A ladder of bounds on the lowest ¹A′, ³A′ and ³A″ levels of BHeH⁶⁺ (isosceles triangle with apex angle 90°, R = 1 bohr)

Two electrons move in the continuum around fixed nuclei: B and He are each a distance R from H, at an angle of 90°, where R = 1. In atomic units Ĥ = h₁ + h₂ + 1/r₁₂, with h = −∇²/2 − 5/r_B − 1/r_H − 2/r_He. Energies omit the nuclear repulsion, 2/1 + 5/1 + 10/1.4142 ≈ 14.071. The point group is Cs, with B at (0.45, 0, 0), H at (−0.38, −0.55, 0) and He at (−0.94, 0.28, 0). In each of the sectors ¹A′ (totally symmetric), ³A′ and ³A″ (transforming like z), the levels are E₀ ≤ E₁ ≤ …, with each multiplet counted once. Enclose E₀.

Bounds are rounded outwards (lower ones and ρ down, upper ones up). Percentage gaps come from the printed numbers.

The simplest bound unites the centres. With the hydrogen-like g_A = −∇²/2 − 8/r_A, h = (5/8)g_B + (1/8)g_H + (1/4)g_He, so dropping the repulsion and filling each g's shells gives at least −64 for singlets (1s²) and −40 for triplets (1s 2s). The states of h below −2.6 are counted by the eigenvalues above 1 of its Birman–Schwinger kernel. Expanding that in 1518 Sturmians, with a bound on the rest, shows that eigenvalue number 14 is at most 0.971, so there are only 13: 9×a′ + 4×a″. Gaussian orbitals |i⟩ approximate those, and 8×a′ + 3×a″ more allow for correlation. Bounds on their residuals prove h ≥ Σ eᵢ|i⟩⟨i| − 2.6(1 − P), where P projects on all 24. These are the main ones used below, with their radius about the centre of charge, their mean inverse distance from each kind of centre (which shows where they sit) and their e:

orbital | √⟨r²⟩ | ⟨1/r_B⟩ | ⟨1/r_H⟩ | ⟨1/r_He⟩ | e
1a′ | 0.558 | 4.99 | 1.01 | 0.71 | −14.934
2a′ | 0.909 | 1.11 | 1.47 | 1.71 | −7.075
3a′ | 1.02 | 1.23 | 1.27 | 0.94 | −5.605
1a″ | 1.03 | 1.31 | 0.91 | 0.72 | −5.314
4a′ | 1.4 | 1.33 | 0.68 | 0.54 | −4.776
5a′ | 1.2 | 1.15 | 0.90 | 1.47 | −4.544
2a″ | 1.5 | 0.78 | 0.76 | 0.83 | −3.439
3a″ | 1.7 | 0.70 | 0.70 | 0.59 | −3.024
4a″ | 2.2 | 0.66 | 0.53 | 0.46 | −2.694

¹A′ has 17·18/2 (a′⊗a′) + 7·8/2 (a″⊗a″) = 181 configurations. ³A′ has 17·16/2 (a′⊗a′) + 7·6/2 (a″⊗a″) = 157 configurations. ³A″ has 17·7 (a′⊗a″) = 119 configurations. Without repulsion a configuration has its bare energy, the sum of its e. A state with an electron outside P is only known to lie above −14.934 − 2.6 = −17.534, a ceiling on every bound from these orbitals. Bazley's projection restores part of the repulsion: by Cauchy–Schwarz, 1/r₁₂ is at least the operator that is (Q r₁₂ Q)⁻¹ on a set Q of configurations and 0 elsewhere, so that replacement lowers every level.

Alone in Q, a configuration is lifted by 1/⟨r₁₂⟩, which is less than its true ⟨1/r₁₂⟩, while the others stay at their bare energies. The lowest few are:

sector | configuration | bare | ⟨r₁₂⟩ | bare + 1/⟨r₁₂⟩ | ⟨1/r₁₂⟩
¹A′ | (1a′)² | −14.934 − 14.934 = −29.868 | 0.4389 | −27.59 | 3.12
¹A′ | 1a′ 2a′ | −14.934 − 7.075 = −22.009 | 1.160 | −21.15 | 1.12
¹A′ | 1a′ 3a′ | −14.934 − 5.605 = −20.539 | 1.027 | −19.57 | 1.28
¹A′ | 1a′ 4a′ | −14.934 − 4.776 = −19.710 | 1.069 | −18.77 | 1.30
³A′ | 1a′ 2a′ | −14.934 − 7.075 = −22.009 | 1.193 | −21.17 | 0.971
³A′ | 1a′ 3a′ | −14.934 − 5.605 = −20.539 | 1.077 | −19.61 | 1.11
³A′ | 1a′ 4a′ | −14.934 − 4.776 = −19.710 | 1.106 | −18.81 | 1.09
³A′ | 1a′ 5a′ | −14.934 − 4.544 = −19.478 | 1.317 | −18.72 | 0.961
³A″ | 1a′ 1a″ | −14.934 − 5.314 = −20.248 | 1.019 | −19.27 | 1.18
³A″ | 1a′ 2a″ | −14.934 − 3.439 = −18.373 | 1.607 | −17.75 | 0.753
³A″ | 1a′ 3a″ | −14.934 − 3.024 = −17.958 | 1.654 | −17.35 | 0.699
³A″ | 1a′ 4a″ | −14.934 − 2.694 = −17.628 | 2.017 | −17.13 | 0.624

With Q made of all configurations of the lowest orbitals (11 s in all), each sector's first two levels are bounded as follows:

orbitals | size of Q in ¹A′ | E₀ ≥ | E₁ ≥ | size of Q in ³A′ | E₀ ≥ | E₁ ≥ | size of Q in ³A″ | E₀ ≥ | E₁ ≥
1 | 1 | −27.590 | −22.009 | 0 | −22.009 | −20.539 | 0 | −20.248 | −18.373
2 | 3 | −27.564 | −21.129 | 1 | −21.171 | −20.539 | 0 | −20.248 | −18.373
3 | 6 | −27.559 | −21.124 | 3 | −21.169 | −19.710 | 0 | −20.248 | −18.373
4 | 7 | −27.556 | −21.123 | 3 | −21.169 | −19.710 | 3 | −19.266 | −18.373
6 | 16 | −27.496 | −21.081 | 10 | −21.135 | −19.595 | 5 | −19.260 | −18.373
9 | 31 | −27.487 | −21.065 | 22 | −21.123 | −19.580 | 14 | −19.244 | −17.958
13 | 55 | −27.484 | −21.064 | 42 | −21.122 | −19.558 | 36 | −19.219 | −17.724
18 | 106 | −27.372 | −21.037 | 88 | −21.101 | −19.545 | 65 | −19.210 | −17.680
24 | 181 | −27.190 | −21.000 | 157 | −21.086 | −19.497 | 119 | −19.151 | −17.662

For a normalized ψ of K symmetrized correlated Gaussians, λ = ⟨Ĥ⟩ is an upper bound and r = (Ĥ − λ)ψ is the residual. If λ < ρ ≤ E₁, then (Ĥ − E₀)(Ĥ − ρ) ≥ 0, which gives Temple's E₀ ≥ λ − ‖r‖²/(ρ − λ). Even with half its kinetic energy, h is certified to stay above −30. So with T the electrons' kinetic energy and any s > 0, Ĥ + c ≥ (T + s)/2 for c = 60 + s/2. Dividing the product by Ĥ + c discounts the residual's short wavelengths, and gives the weighted bound E₀ ≥ λ − μ(ρ + c)/(ρ − λ) for a certified μ ≥ 2⟨r|(T + s)⁻¹|r⟩. Both norms are rounded up far enough to cover the rounding of λ.

¹A′ has ρ = −21, s = 20 and c = 70:

K | λ | ‖r‖² | μ | Temple's bound | weighted bound | seconds
2 | −26.361 | 298 | 1.11 | −82.0 | −36.507 | 0.03
4 | −26.757 | 207 | 0.299 | −62.8 | −29.302 | 0.06
8 | −26.879 | 98.2 | 0.0376 | −43.6 | −27.193 | 0.1
16 | −26.8947 | 46.2 | 0.00724 | −34.74 | −26.9549 | 0.2
32 | −26.89751 | 17.6 | 0.000882 | −29.89 | −26.90484 | 0.7
64 | −26.897845 | 6.44 | 7.59×10⁻⁵ | −27.99 | −26.898476 | 1.9
128 | −26.8978729 | 3.64 | 8.49×10⁻⁶ | −27.516 | −26.8979435 | 5.8

In the last row ρ − λ = 5.8978729, so the weighted bound subtracts 8.49×10⁻⁶·49/5.8978729 ≤ 0.0000706.

³A′ has ρ = −19.497, s = 20 and c = 70:

K | λ | ‖r‖² | μ | Temple's bound | weighted bound | seconds
4 | −20.836 | 134 | 0.286 | −121.0 | −31.624 | 0.05
8 | −20.971 | 90.9 | 0.140 | −82.7 | −25.768 | 0.1
16 | −21.041 | 59.1 | 0.0446 | −59.4 | −22.500 | 0.2
32 | −21.063 | 28.5 | 0.00756 | −39.3 | −21.307 | 0.6
64 | −21.0669 | 10.8 | 0.000870 | −27.95 | −21.0949 | 1.7
128 | −21.06730 | 4.42 | 0.000101 | −23.89 | −21.07055 | 5.4
256 | −21.067346 | 2.42 | 1.78×10⁻⁵ | −22.61 | −21.067919 | 22

In the last row ρ − λ = 1.570346, so the weighted bound subtracts 1.78×10⁻⁵·50.503/1.570346 ≤ 0.000573.

³A″ has ρ = −17.662, s = 20 and c = 70:

K | λ | ‖r‖² | μ | Temple's bound | weighted bound | seconds
4 | −18.981 | 127 | 0.228 | −115.3 | −28.029 | 0.08
8 | −19.091 | 64.0 | 0.0541 | −63.9 | −21.073 | 0.2
16 | −19.120 | 43.1 | 0.0135 | −48.7 | −19.605 | 0.4
32 | −19.1266 | 18.8 | 0.00218 | −32.0 | −19.2046 | 1.1
64 | −19.1275 | 8.28 | 0.000422 | −24.78 | −19.1426 | 2.9
128 | −19.12775 | 3.80 | 0.000104 | −21.73 | −19.13147 | 9.3
256 | −19.12778 | 3.31 | 3.68×10⁻⁵ | −21.39 | −19.12910 | 37

In the last row ρ − λ = 1.46578, so the weighted bound subtracts 3.68×10⁻⁵·52.338/1.46578 ≤ 0.00132.

Here are the lower bounds together. In brackets is each one's gap to the best upper bound, relative to the ionization energy (the ion's ground energy, from a separate trial function, less this level's upper bound: −14.928 + 26.897 = 11.969 for ¹A′, −14.928 + 21.067 = 6.139 for ³A′, −14.928 + 19.127 = 4.199 for ³A″).

method | ¹A′ | ³A′ | ³A″
united centres | −64 (310%) | −40 (308%) | −40 (497%)
bare | −29.868 (25%) | −22.009 (15%) | −20.248 (27%)
Bazley, one configuration | −27.590 (5.8%) | −21.171 (1.7%) | −19.267 (3.3%)
Bazley, 24 orbitals | −27.190 (2.4%) | −21.086 (0.30%) | −19.151 (0.55%)
Temple | −27.516 (5.2%) | −22.61 (25%) | −21.39 (54%)
weighted | −26.8979435 (0.00059%) | −21.067919 (0.0093%) | −19.12910 (0.031%)
E₀ ∈ | [−26.8979435, −26.8978729] | [−21.067919, −21.067346] | [−19.12910, −19.12778]

³A′ − ¹A′ is in [5.8299539, 5.8305975], and the first row whose bound on ³A′ proves that order is "bare". ³A″ − ¹A′ is in [7.7687729, 7.7701635], and the first row whose bound on ³A″ proves that order is "bare". Adding at least 14.071 for the centres puts ¹A′ above −12.827, at least 9.145 above separated ground-state B³⁺ + He²⁺ + H⁺ (at most −(5 − 5/16)² ≤ −21.972, by a screened 1s² trial function). Adding at least 14.071 for the centres puts ³A′ above −6.997, at least 7.503 above separated ground-state B⁴⁺ + He⁺ + H⁺ (−25/2 − 2 = −14.5). The lowest triplet is ³A′, as the same methods give ³A″ ≥ −19.12910. The last trial functions have these means, which are not bounds (Σ runs over the electrons, and equivalent centres are averaged):

state | kinetic energy | r₁₂ | 1/r₁₂ | Σ1/r_B | Σ1/r_H | Σ1/r_He
¹A′ | 21.915 | 0.486 | 2.801 | 9.340 | 2.042 | 1.435
³A′ | 15.490 | 1.28 | 0.894 | 5.985 | 2.407 | 2.558
³A″ | 15.114 | 1.14 | 1.049 | 6.100 | 1.899 | 1.445